One electron on the bare nuclei of H₄ClNSi (SMILES N[SiH2]Cl)

The 7 nuclei of H₄ClNSi are fixed by this idealized Z-matrix, in bohr and degrees:
N1
Si2 N1 3.2
Cl3 Si2 3.85 N1 107
H4 N1 1.9 Si2 108 Cl3 55
H5 N1 1.9 Si2 108 Cl3 −55
H6 Si2 2.8 N1 109 H4 175
H7 Si2 2.8 N1 109 H4 −60
One nonrelativistic electron in ℝ³ has H = −½Δ − Σ Zᵢ/rᵢ in atomic units. We enclose the deepest levels of this ion, H₄ClNSi⁴¹⁺.

Bounds are rounded outwards (lower ones down, upper ones up). Percentages come from the printed numbers.

Near a nucleus Z, the other 6 attract by Φ + U₁ + U₂ + …, where the multipole Uₗ has the angular mean square (Mₗrˡ)²/(2l+1), so M₁ is the field. Its 1s level should be near e = −Z²/2 − Φ. Distances are shown rounded, but all sums use them unrounded.
Si2: Φ = 7/3.2 + 17/3.85 + 2×1/4.20 + 2×1/2.8 ≈ 7.794, so e ≈ −105.794. The fields, 1.1 from Cl3, 0.68 from N1, 0.13 from H6, 0.13 from H7 and 2 more, combine to M₁ = 1.08; M₂ = 0.242 and M₃ = 0.139.
Cl3: Φ = 7/5.68 + 14/3.85 + 2×1/5.77 + 1/5.51 + 1/5.37 ≈ 5.583, so e ≈ −150.083. The fields, 0.94 from Si2, 0.22 from N1, 0.035 from H7, 0.033 from H6 and 2 more, combine to M₁ = 1.24; M₂ = 0.279 and M₃ = 0.066.

Cutting space into disjoint balls and their exterior, with Neumann conditions, lowers every level. For a nucleus alone in a ball of radius d, the slopes of hydrogen's regular s and p solutions at Zd give floors, in units of Z²: Cl (d = 0.9) has its first two levels above −0.501×289 and −0.126×289; Si (d = 0.9) has its first two levels above −0.501×196 and −0.129×196; N (d = 0.7) has no level under −0.508×49; H (d = 0.6) has no level under −2.557. In Cl3's ball the others attract by at most Σ Z/(distance − 0.9) ≈ 7/4.78 + 14/2.95 + 2×1/4.87 + 1/4.61 + 1/4.47, which rounds up to 7.1. The exterior's potential is harmonic, so it is lowest on some ball's surface. For each ball, here are that attraction, the floors under its first two levels, and the floor under the potential on its surface.
ball | others | first | second | surface
N1 | 11.2 | −36.1 | – | −21.2
Si2 | 10.5 | −108.7 | −35.8 | −26.1
Cl3 | 7.1 | −151.9 | −43.6 | −26.0
H4 (the worst H) | 13.4 | −16.0 | – | −15.1
So at most 2 levels lie under ρ = −43.6, set by Cl3's second level, and the ground energy is at least −151.9, against −882 for the united atom. The balls tried give no ρ a full hartree above the 1s levels of N, so those aren't enclosed.

With that count, Temple's lower bound lies about σ²/(−43.6 − e) under the energy of a trial function with variance σ². A plain 1s has σ² ≈ M₁²/Z² + 9M₂²/2Z⁴ + 45M₃²/Z⁶. The factor 1 + Σ Uₗ(1/(lZ²) + r/((l+1)Z)), over l ≤ L, cancels those multipoles and gains about 9M₁²/4Z⁴ + 15M₂²/2Z⁶ + 525M₃²/8Z⁸.
Si2: σ² ≈ 1.08²/196 + 0.242²/8537 + 0.139²/167323 ≈ 0.0060, and with every remainder bounded it is at most 0.0060, costing 0.0060/62.2 = 9.6×10⁻⁵. Polarizing gains 6.8×10⁻⁵ + 5.8×10⁻⁸ + 8.6×10⁻¹⁰, and leaves σ² ≤ 7.2×10⁻⁶, 1.6×10⁻⁷, 3.4×10⁻⁸ for L = 1, 2, 3.
Cl3: σ² ≈ 1.24²/289 + 0.279²/18560 + 0.066²/536390 ≈ 0.0053, and with every remainder bounded it is at most 0.0053, costing 0.0053/106 = 5.0×10⁻⁵. Polarizing gains 4.1×10⁻⁵ + 2.4×10⁻⁸ + 4.1×10⁻¹¹, and leaves σ² ≤ 4.6×10⁻⁶, 2.2×10⁻⁸, 1.3×10⁻⁸ for L = 1, 2, 3.

Lehmann's method treats the 2 functions together: if (H−λ)(H−ρ) is negative on the span of m of them, m levels lie between λ and ρ. Terms between sites are bounded by Cauchy–Schwarz. This and Ritz's upper bounds take 0.2 s of interval arithmetic. The table has each level's enclosure without polarization, its widths before rounding as L grows, and the best enclosure.
level | near | L=0 | widths at L=1, 2, 3 | best | width/Φ
1 | Cl3 | [−150.082864, −150.082813] | 4×10⁻⁸, 2×10⁻¹⁰, 1×10⁻¹⁰ | [−150.082855126, −150.082855125] | 2×10⁻⁸%
2 | Si2 | [−105.794094, −105.793997] | 1×10⁻⁷, 2×10⁻⁹, 5×10⁻¹⁰ | [−105.794066050, −105.794066049] | 1×10⁻⁸%

To more digits Si2's e is in [−105.7939979, −105.7939978], so level 2 lies between 6.81×10⁻⁵ and 6.83×10⁻⁵ below it. The balls' −151.9 was 1.2% too low.